LiBe⁶⁺ at a bond length of 5, lowest δ state: bounding the mean distance from the nucleus of charge 3 from both sides by a moment bootstrap

An electron moves around two fixed nuclei on the z axis: A, of charge 4, at z = −2.5, and B, of charge 3, at z = 2.5. Its distances are a from A and b from B. E is the lowest level with angular momentum 2 about the z axis. In atomic units, without the constant Coulomb energy between A and B,
  H = −∇²/2 + V, with V = −4/a − 3/b.
Take it as known from a trial state that E ≤ −1.468846. The trial state's other means are not bounds, however. The task is to bound the mean distance from the nucleus of charge 3 in the exact state, without a basis set.

The configurations are |a − b| ≤ 5 ≤ a + b. Let c = (a² + b² − 25)/(2ab), the cosine of the angle between the directions to A and B. The lowest state is unique and has no nodes beyond those that its symmetry forces, so it is χ times a function of a and b, where χ = (x + iy)². As ∇²χ = 0, ∇²(χf) = χΔf, where Δf = ∇²f + 2∇χ·∇f/χ. Then
  |∇a|² = 1, |∇b|² = 1, ∇a·∇b = c, Δa = 6/a, Δb = 6/b.
The quantity to bound is the mean of O = b. In the trial state, which comes from a large variational calculation, this mean is about 5.06 (computed).

Let ψ be the lowest state, ⟨X⟩ the mean of X with weight |ψ|², and g = ∇ ln(ψ/χ). For any function f, ⟨f(H − E)⟩ = 0, which after integrating by parts reads
  ⟨f|g|²/2 + f(V − E) − Δf/4⟩ = 0.
For any vector field Y, integrating by parts gives
  ⟨Y·g + div Y/2⟩ = 0,
where div includes the weight |χ|², so that div(h∇v) = ∇h·∇v + hΔv. Here Y and ∇f must stay bounded near the charges, have no jumps, and grow at most like a power, so that no boundary term is left. The bootstrap keeps a few of these identities, forgets that they come from a wave function, and allows any probability distribution of the configuration and of g that satisfies them. The bound is the most extreme mean of any allowed distribution. An identity that this distribution already satisfies can't improve it alone. One that it violates may not either, if other distributions tie with it. To prove a bound, add the identities with multipliers, so that f and Y become sums. Completing the square in g gives
  ⟨f(V − E) − Δf/4 + div Y/2 − |Y|²/(2f)⟩ ≤ 0, provided that f ≥ 0.
As f ≥ 0, this stays true with E raised to −1.468846. Call the function in these brackets U. Then if O + U ≥ C everywhere, ⟨O⟩ ≥ C, and if O − U ≤ C everywhere, ⟨O⟩ ≤ C. “Proved” means that this was verified rigorously for all configurations by Bernstein subdivision. Proved bounds are rounded outwards. Limits are for ε → 0⁺, and a vanishing probability can still add to a mean that is large there. The distributions are rounded, so they meet even the kept identities only to within about 3% of their terms.

Each round scans a list of 26 simple identities (27 for the upper bound) for single additions, taking each f with its matching Y. It also looks for groups, by adding all the identities up to some degree and, if they gain, dropping the least useful in turn. It sets aside additions that gain too little, are numerically doubtful, or would bring more than 6 new identities or 14 in all. Of the rest it keeps the one with the largest estimate of ln(old gap/new gap)/(n + 1), even if another has a better bound. Here n is the number of identities added, and the gap is to the trial state's mean of O. Any other additions shown are picked afterwards, and only if their bounds are worse and don't nearly tie. The tests on the distributions also come afterwards, and play no part in the choice.

First the lower bound. Start with (1), (2) and (3):
  (1) f = 1: ⟨|g|²⟩/2 − 4⟨1/a⟩ − 3⟨1/b⟩ − E = 0.
  (2) Y = ∇a: ⟨∇a·g⟩ + 3⟨1/a⟩ = 0.
  (3) Y = ∇b: ⟨∇b·g⟩ + 3⟨1/b⟩ = 0.
With f = 0.15 and Y = 0.2∇a + 0.3∇b, ⟨O⟩ ≥ 0.7 is proved.

Round 1. Some of the candidate identities:
  (4) f = ab: ⟨ab|g|²⟩/2 − 3⟨a/b⟩/2 − 3⟨b/a⟩/2 − 3⟨a⟩ − 4⟨b⟩ − ⟨c⟩/2 − E⟨ab⟩ = 0.
  (5) Y = ab∇a: ⟨ab∇a·g⟩ + 7⟨b⟩/2 + ⟨ac⟩/2 = 0.
  (6) Y = ab∇b: ⟨ab∇b·g⟩ + 7⟨a⟩/2 + ⟨bc⟩/2 = 0.
  (7) f = a²: ⟨a²|g|²⟩/2 − 7/2 − 3⟨a²/b⟩ − 4⟨a⟩ − E⟨a²⟩ = 0.
  (8) Y = a²∇a: ⟨a²∇a·g⟩ + 4⟨a⟩ = 0.
  (9) f = b²: ⟨b²|g|²⟩/2 − 7/2 − 4⟨b²/a⟩ − 3⟨b⟩ − E⟨b²⟩ = 0.
  (10) Y = b²∇a: ⟨b²∇a·g⟩ + 3⟨b²/a⟩ + ⟨bc⟩ = 0.
  (11) Y = b²∇b: ⟨b²∇b·g⟩ + 4⟨b⟩ = 0.
  (12) Y = a²∇b: ⟨a²∇b·g⟩ + 3⟨a²/b⟩ + ⟨ac⟩ = 0.
Adding identities to those kept so far would give (computed):
  (4), (5) and (6): ⟨O⟩ ≥ 1.7
  (9), (10) and (11): ⟨O⟩ ≥ 2.6
  (7), (8) and (12): ⟨O⟩ ≥ 4.4
Keep (7), (8) and (12). Leaving one of them out would give, for example (computed):
  (7) and (8) alone: ⟨O⟩ ≥ 2.0
With f = 7.6 + 0.24a² and Y = (11 − 0.09a²)∇a + (1.6 + 0.5a²)∇b, ⟨O⟩ ≥ 4.33 is proved.
The allowed distribution with the smallest ⟨O⟩ is about this one (computed), which no wave function has:
  probability 0.743 at a = 2.25, b = 4.88 (on the side of A), with g = −1.2∇a − 0.469∇b
  probability 0.21 at a = 4.77, b = 2.03 (on the side of B), with g = −0.685∇a − 0.994∇b
  probability 0.047 at a = 1.8, b = 6.8 (on the axis, on the side of A), with g = −1.28∇a − 0.384∇b
  probability 1.3ε² at a = 1/ε + 5, b = 1/ε (far away, on the axis, on the side of B), with g = 0.38∇a − 2.08∇b

Round 2. Some of the candidate identities, tested on this distribution with E = −1.468846:
  (13) Y = b∇b: ⟨b∇b·g⟩ + 7/2 = 0.
    Here the left side is −3.45 + 3.50 ≈ 0.05.
  (14) f = b: ⟨b|g|²⟩/2 − 3⟨1/b⟩/2 − 3 − 4⟨b/a⟩ − E⟨b⟩ = 0.
    Here the left side is 4.15 − 0.39 − 3.00 − 7.51 + 6.42 ≈ −0.33.
  (15) Y = b∇a: ⟨b∇a·g⟩ + 3⟨b/a⟩ + ⟨c⟩/2 = 0.
    Here the left side is −5.52 + 5.64 + 0.10 ≈ 0.22.
  (16) f = a: ⟨a|g|²⟩/2 − 3⟨1/a⟩/2 − 4 − 3⟨a/b⟩ − E⟨a⟩ = 0.
    Here the left side is 2.47 − 0.60 − 4.00 − 2.55 + 4.05 ≈ −0.63.
Adding identities to those kept so far would give (computed):
  (13): no gain (meaning under about 1% of what is left to gain)
  (13), (14) and (15): ⟨O⟩ ≥ 4.44
  (16): ⟨O⟩ ≥ 4.49
Keep (16). With f = 10.71 − 0.6a + 0.35a² and Y = (14 − 0.1a²)∇a + (1.7 + 0.6a²)∇b, ⟨O⟩ ≥ 4.46 is proved.
The allowed distribution with the smallest ⟨O⟩ is about this one (computed), which no wave function has:
  probability 0.41 at a = 2.17, b = 3.84 (on the side of A), with g = −1.22∇a − 0.409∇b
  probability 0.25 at a = 2.38, b = 7.17 (on the side of A), with g = −1.19∇a − 0.453∇b
  probability 0.23 at a = 5.35, b = 2.47 (on the side of B), with g = −0.636∇a − 1.08∇b
  probability 0.11 at a = 2.2, b = 5.1 (on the side of A), with g = −1.22∇a − 0.415∇b
  probability 0.022ε at a = ε, b = 5 + ε (at A), with g = −1.31∇a − 0.16∇b

Round 3. Some of the candidate identities, tested on this distribution with E = −1.468846:
  (14) as above.
    Here the left side is 4.53 − 0.38 − 3.00 − 7.80 + 6.60 ≈ −0.05.
  (15) as above.
    Here the left side is −5.93 + 5.85 + 0.11 ≈ 0.03.
  (13) as above.
    Here the left side is −3.98 + 3.50 ≈ −0.48.
  (17) Y = a∇b: ⟨a∇b·g⟩ + 3⟨a/b⟩ + ⟨c⟩/2 = 0.
    Here the left side is −2.73 + 2.58 + 0.11 ≈ −0.04.
  (18) f = a³: ⟨a³|g|²⟩/2 − 6⟨a⟩ − 3⟨a³/b⟩ − 4⟨a²⟩ − E⟨a³⟩ = 0.
    Here the left side is 44.9 − 17.7 − 48.1 − 41.8 + 64.6 ≈ 1.9.
  (19) Y = a³∇b: ⟨a³∇b·g⟩ + 3⟨a³/b⟩ + 3⟨a²c⟩/2 = 0.
    Here the left side is −52.4 + 48.1 + 4.9 ≈ 0.6.
Adding identities to those kept so far would give (computed):
  (13), (14) and (15): ⟨O⟩ ≥ 4.54
  (17): no gain
  (17), (18) and (19): ⟨O⟩ ≥ 4.61
Keep (17), (18) and (19). Leaving one of them out would give, for example (computed):
  (17) and (18) alone: ⟨O⟩ ≥ 4.50
  (18) and (19) alone: ⟨O⟩ ≥ 4.53
With f = 8.61 + 0.7a − 0.14a² + 0.082a³ and Y = (12.3 + 0.08a²)∇a + (0.2 + 2a − 0.35a² + 0.14a³)∇b, ⟨O⟩ ≥ 4.59 is proved.
The allowed distribution with the smallest ⟨O⟩ is about this one (computed), which no wave function has:
  probability 0.574 at a = 2.43, b = 4.55 (on the side of A), with g = −1.2∇a − 0.469∇b
  probability 0.21 at a = 4.8, b = 3.55 (on the side of B), with g = −0.794∇a − 0.967∇b
  probability 0.13 at a = 1.2, b = 5.2 (on the side of A), with g = −1.32∇a − 0.25∇b
  probability 0.063 at a = 4.2, b = 8.9 (on the side of A), with g = −0.905∇a − 0.844∇b
  probability 0.023 at a = 4.6, b = 0.6 (on the side of B), with g = −0.83∇a − 0.927∇b
  probability 0.26ε³ at a = 1/ε, b = 1/ε + 5 (far away, on the axis, on the side of A), with g = −1.71∇b

Round 4. Some of the candidate identities, tested on this distribution with E = −1.468846:
  (5) as above.
    Here the left side is −16.9 + 16.1 + 0.3 ≈ −0.5.
  (15) as above.
    Here the left side is −5.95 + 5.79 + 0.09 ≈ −0.07.
  (20) Y = a∇a: ⟨a∇a·g⟩ + 7/2 = 0.
    Here the left side is −3.52 + 3.50 ≈ −0.02.
  (21) f = a²b: ⟨a²b|g|²⟩/2 − 3⟨a²/b⟩/2 − 7⟨b⟩/2 − 3⟨a²⟩ − 4⟨ab⟩ − ⟨ac⟩ − E⟨a²b⟩ = 0.
    Here the left side is 47.3 − 4.6 − 16.1 − 30.0 − 52.6 − 0.6 + 64.7 ≈ 8.1.
  (22) Y = a²b∇a: ⟨a²b∇a·g⟩ + 4⟨ab⟩ + ⟨a²c⟩/2 = 0.
    Here the left side is −56.7 + 52.6 + 1.3 ≈ −2.8.
  (23) Y = a²b∇b: ⟨a²b∇b·g⟩ + 7⟨a²⟩/2 + ⟨abc⟩ = 0.
    Here the left side is −47.6 + 35.0 + 4.0 ≈ −8.6.
Adding identities to those kept so far would give (computed):
  (5): no gain
  (15): no gain
  (20): no gain
  (21), (22) and (23): ⟨O⟩ ≥ 4.80
Keep (21), (22) and (23). Leaving one of them out would give, for example (computed):
  (21) and (22) alone: ⟨O⟩ ≥ 4.62
  (21) and (23) alone: ⟨O⟩ ≥ 4.77
With f = 22.698 + 1.1a + 0.106a² + 0.066a³ − 0.06a²b and Y = (31.8 − 0.3a² + 0.05a²b)∇a + (1.04 + 3.3a + 0.37a² + 0.1a³ − 0.14a²b)∇b, ⟨O⟩ ≥ 4.78 is proved.

Now the upper bound. Start with (1), (2) and (3).
No bound is found with these alone, so the search first adds (14) and (15).
With f = 1.725b and Y = 2.3b∇a + 0.95∇b, ⟨O⟩ ≤ 5.3 is proved.

Round 1. Adding identities to those kept so far would give (computed):
  (13): ⟨O⟩ ≤ 5.225
  (17): ⟨O⟩ ≤ 5.284
  (20): ⟨O⟩ ≤ 5.200
  (4), (5) and (6): ⟨O⟩ ≤ 5.205
Keep (20). With f = 0.01 + 2.075b and Y = (−0.59 − 0.05a + 2.9b)∇a + 1.45∇b, ⟨O⟩ ≤ 5.205 is proved.
The allowed distribution with the largest ⟨O⟩ is about this one (computed), which no wave function has:
  probability 0.769 at a = 2.05, b = 5.98 (on the side of A), with g = −1.34∇a − 0.12∇b
  probability 0.2 at a = 6.83, b = 2.91 (on the side of B), with g = −1.24∇a − 0.24∇b
  probability 0.031 at a = 4.815, b = 0.185 (between A and B, on the side of B), with g = 0.75∇a − 3.68∇b

Round 2. Some of the candidate identities, tested on this distribution with E = −1.468846:
  (7) as above.
    Here the left side is 19.8 − 3.5 − 22.9 − 12.4 + 19.5 ≈ 0.5.
  (8) as above.
    Here the left side is −14.6 + 12.4 ≈ −2.2.
  (12) as above.
    Here the left side is −17.2 + 22.9 + 1.8 ≈ 7.5.
  (9) as above.
    Here the left side is 29.3 − 3.5 − 54.7 − 15.6 + 42.9 ≈ −1.6.
  (11) as above.
    Here the left side is −27.8 + 20.7 ≈ −7.1.
  (10) as above.
    Here the left side is −41.3 + 41.0 + 3.2 ≈ 2.9.
  (17) as above.
    Here the left side is −3.75 + 4.62 + 0.29 ≈ 1.16.
  (16) as above.
    Here the left side is 4.44 − 0.62 − 4.00 − 4.62 + 4.54 ≈ −0.26.
  (13) as above.
    Here the left side is −5.02 + 3.50 ≈ −1.52.
Adding identities to those kept so far would give (computed):
  (7), (8) and (12): ⟨O⟩ ≤ 5.168
  (9), (10) and (11): ⟨O⟩ ≤ 5.142
  (17): ⟨O⟩ ≤ 5.183
  (16) and (17): ⟨O⟩ ≤ 5.168
  (13): ⟨O⟩ ≤ 5.188
Keep (9), (10) and (11). Leaving one of them out would give, for example (computed):
  (9) and (11) alone: ⟨O⟩ ≤ 5.197
  (9) and (10) alone: ⟨O⟩ ≤ 5.182
With f = 0.888 + 1.825b + 0.164b² and Y = (−0.43 − 0.1a + 2.6b + 0.25b²)∇a + (2.22 + 0.03b²)∇b, ⟨O⟩ ≤ 5.144 is proved.
The allowed distribution with the largest ⟨O⟩ is about this one (computed), which no wave function has:
  probability 0.852 at a = 2.7, b = 4.9 (on the side of A), with g = −1.31∇a − 0.21∇b
  probability 0.12 at a = 2.2, b = 7.2 (on the axis, on the side of A), with g = −1.38∇a − 0.17∇b
  probability 0.02 at a = 0.25, b = 4.75 (between A and B, on the side of A), with g = −1.32∇a − 0.22∇b
  probability 0.008 at a = 4.4, b = 0.6 (between A and B, on the side of B), with g = −0.382∇a − 1.09∇b
  probability 0.26ε² at a = 1/ε, b = 1/ε + 5 (far away, on the axis, on the side of A), with g = −1.52∇a − 0.18∇b

Round 3. Some of the candidate identities, tested on this distribution with E = −1.468846:
  (17) as above.
    Here the left side is −1.63 + 1.70 + 0.15 ≈ 0.22.
  (13) as above.
    Here the left side is −3.42 + 3.50 ≈ 0.08.
  (8) as above.
    Here the left side is −9.7 + 10.4 ≈ 0.7.
  (7) as above.
    Here the left side is 7.0 − 3.5 − 4.8 − 10.4 + 10.6 ≈ −1.1.
  (16) as above.
    Here the left side is 2.50 − 0.68 − 4.00 − 1.70 + 3.83 ≈ −0.05.
  (12) as above.
    Here the left side is −4.69 + 4.82 + 0.77 ≈ 0.90.
Adding identities to those kept so far would give (computed):
  (17): ⟨O⟩ ≤ 5.139
  (7), (8), (13) and (17): ⟨O⟩ ≤ 5.089
  (13): ⟨O⟩ ≤ 5.136
  (16) and (17): ⟨O⟩ ≤ 5.136
  (12): ⟨O⟩ ≤ 5.141
Keep (7), (8), (13) and (17). Leaving one of them out would give, for example (computed):
  (8), (13) and (17) alone: ⟨O⟩ ≤ 5.112
  (7), (13) and (17) alone: ⟨O⟩ ≤ 5.117
With f = 6.38 + 3.327b − 0.155a² + 0.166b² and Y = (7.49 − 0.3a + 4.3b − 0.3a² + 0.29b²)∇a + (2.36 + 0.95a + 0.4b − 0.0004b²)∇b, ⟨O⟩ ≤ 5.091 is proved.
One more round was tried, but did not end in a better proved bound.

Together, 4.78 ≤ ⟨O⟩ ≤ 5.091.